An electron in a fourfold-symmetric island with 9 facets

In nm, the crystal is cut out by z ≥ 0, x + z ≤ 6 and x + y + z ≤ 8, with their images under x → −x, y → −y and x ↔ y. Bound the lowest eigenvalue λ of the continuum −∇² with hard walls, and the confinement energy 38.1λ/m meV for an effective mass of m = 0.1 electron masses.

Bounds are rounded outwards (lower ones down, upper ones up). Gaps, percentages and energies in meV come from the printed bounds.

facet | copies | corners | area | distance from (0, 0, 5/2) | copies×area/distance
z = 0 | 1 | (−6, −2, 0), (−2, −6, 0), (2, −6, 0), (6, −2, 0), (6, 2, 0), (2, 6, 0), (−2, 6, 0), (−6, 2, 0) | 112 | 5/2 | 224/5
x + z = 6 | 4 | (6, −2, 0), (6, 2, 0), (2, 2, 4), (0, 0, 6), (2, −2, 4) | 20√2 | 7√2/4 | 320/7
x + y + z = 8 | 4 | (6, 2, 0), (2, 6, 0), (2, 2, 4) | 8√3 | 11√3/6 | 192/11

The volume is 280/3 + 280/3 + 176/3 = 736/3, and a ball of that volume has a lower level (Faber–Krahn), so λ ≥ 0.6544. A trial state that is constant on scaled copies of the surface gives λ ≤ π²Σ(area/distance)/(3×volume) ≈ π²×107.97/(3×245.33), at most 1.448.

The section at height z has the area S = 112 − 32z + 2z² for 0 ≤ z ≤ 4 and 144 − 48z + 4z² for 4 ≤ z ≤ 6. By Faber–Krahn in the plane it costs at least V = (2.4048255…)²π/S, so the lowest level of −f″ + Vf is a lower bound. With each slab's least V, integrate −f″ + Vf = 0.787f downwards from f(6) = 0:

down to z | largest S | V ≥ | −f′/f
5.6 | 0.6400 | 28.3 | 5.41
5.2 | 2.560 | 7.09 | 2.77
4.8 | 5.760 | 3.15 | 1.82
4.4 | 10.24 | 1.77 | 1.30
4 | 16.00 | 1.13 | 0.948
3.6 | 22.72 | 0.799 | 0.691
3.2 | 30.08 | 0.604 | 0.482
2.8 | 38.08 | 0.477 | 0.298
2.4 | 46.72 | 0.388 | 0.120
2 | 56.00 | 0.324 | −0.066
1.6 | 65.92 | 0.275 | −0.285
1.2 | 76.48 | 0.237 | −0.580
0.8 | 87.68 | 0.207 | −1.08
0.4 | 99.52 | 0.182 | −2.39
0 | 112.0 | 0.162 | −257

With no node, λ ≥ 0.787. Among states even under x → −x and y → −y, Liu's Crouzeix–Raviart bound (11186 faces) puts the first two levels above 0.864 and 1.71. Given the second, Lehmann–Goerisch turns each Ritz upper bound into a lower one, here with polynomials on 72 tetrahedra:

degree | functions | lower | upper | gap/upper | time
2 | 78 | 0.911 | 1.004 | 9.3% | 30 ms
3 | 282 | 0.9576 | 0.9620 | 0.46% | 50 ms
4 | 692 | 0.95986 | 0.96013 | 0.028% | 0.2 s
6 | 2418 | 0.960007 | 0.960040 | 0.0034% | 0.8 s

With 0.960007 ≤ λ ≤ 0.960040, the energy is 365.762 to 365.776 meV, of which Faber–Krahn proves 68% and the slices 82%. The lowest level that is odd under x → −x lies in [1.6050, 1.6065], by the same method, so it is 245.72 to 246.32 meV higher.